Random isotopes in a harmonic strained honeycomb lattice: the zero-point energy

Atoms of mass 1 on the infinite strained honeycomb lattice (zigzag chains, joined by vertical bonds) have one displacement x each. A site has 2 zigzag bonds and 1 vertical bond. A bond costs ½K(x_i − x_j)², with K = 1 (zigzag) and 2 (vertical). Independently, with probability 1/2, each atom has its mass multiplied by 1/4.
Bound the quantum ground-state energy per atom, e, with ħ = 1.

Bounds and ranges, including those in percent, are rounded outwards (lower ends down, upper ends up). Gaps and other percentages come from the printed bounds.

Let ξ = 1 or 4 be the factor on an atom's inverse mass, so that ξ_k = ⟨ξᵏ⟩ = 5/2, 17/2, 65/2, 257/2, 1025/2. With D the force-constant matrix in mass-weighted coordinates, e = ½ tr √D per atom. This is 0.93736 to 0.93741 if every ξ = 1, and 1.87473 to 1.87482 if every ξ = 4. It is jointly concave in the ξ's and, as a trace norm, jointly convex in their square roots. By Jensen's inequality, the uniform crystal with ξ = 5/2 gives e ≤ 1.4822, and that with ξ = 9/4 = ⟨√ξ⟩² gives e ≥ 1.4060. The latter is also the energy of two pure domains, up to rounding.

At most μ₀ = 1 mode per atom can have ω > 0. The moments μ_k = tr Dᵏ per atom are sums over closed walks on the atoms. Staying has the weight 4/m, and stepping along a bond −K/m. Using one atom j times brings a factor ξ_j:
μ₁ = 4ξ₁ = 10
μ₂ = 16ξ₂ + 6ξ₁² = 347/2
μ₃ = 64ξ₃ + 72ξ₁ξ₂ = 3610
μ₄ = 256ξ₄ + 384ξ₁ξ₃ + 210ξ₂² + 36ξ₁²ξ₂ = 81181
μ₅ = 1024ξ₅ + 1920ξ₁ξ₄ + 2280ξ₂ξ₃ + 360ξ₁²ξ₃ + 360ξ₁ξ₂² = 1909600

Now 2e sums ω over the modes, and μ_k sums ω²ᵏ. By Hölder's inequality, e ≤ ½√(μ₀μ₁) ≤ 1.5812 and e ≥ ½√(μ₁³/μ₂) ≥ 1.2003. Polynomials that are nonnegative for ω ≥ 0 and have no odd power beyond ω, summed over the modes, do better:
(ω − 2)²(ω − 5)²(ω² + 14ω + 59) = ω⁶ − 68ω⁴ + 2211ω² − 6860ω + 5900 ≥ 0, so 13720e ≤ 5900μ₀ + 2211μ₁ − 68μ₂ + μ₃, or e ≤ 1.4448.
ω(ω − 3)²(ω − 5)²(79ω³ + 1264ω² + 7201ω + 15360) = 79ω⁸ − 5597ω⁶ + 145549ω⁴ − 2066175ω² + 3456000ω ≥ 0, so 6912000e ≥ 2066175μ₁ − 145549μ₂ + 5597μ₃ − 79μ₄, or e ≥ 1.3311.

Such polynomials with n double roots need the moments up to μ_2n, and the best roots are Gauss nodes. The moments are exact, from an expansion in the fluctuations of ξ with the listed number of terms.
n | μ_2n/μ_(2n−1) | terms | e ≥ | e ≤ | gap/upper bound | seconds from n − 1 to n
2 | 22.5 | 120 | 1.335 | 1.442 | 7.4% | 0.003
3 | 24.3 | 548 | 1.380 | 1.424 | 3.1% | 0.004
4 | 25.3 | 2308 | 1.3948 | 1.4175 | 1.6% | 0.01
5 | 26.0 | 9340 | 1.4027 | 1.4154 | 0.90% | 0.03
6 | 26.5 | 36812 | 1.4060 | 1.4142 | 0.58% | 0.1
8 | 27.1 | 546132 | 1.4091 | 1.4131 | 0.28% | 2
9 | 27.3 | 2079264 | 1.40995 | 1.41282 | 0.20% | 9
In all, 1.40995 ≤ e ≤ 1.41282.

The random mixture lies 0.2% to 0.5% above two pure domains, so zero-point motion strictly favours demixing. At other probabilities, with n = 8 or the domains for the lower bound:
probability | μ₁ | μ₂ | e ≥ | e ≤ | excess over domains
0.1 | 5.2 | 50.14 | 1.0310 (domains) | 1.0342 | at most 0.31%
0.25 | 7 | 94.375 | 1.1729 | 1.1772 | 0.09% to 0.47%
0.75 | 13 | 259.375 | 1.6427 | 1.6459 | 0.1% to 0.4%
0.9 | 14.8 | 314.14 | 1.78148 | 1.78393 | 0.02% to 0.17%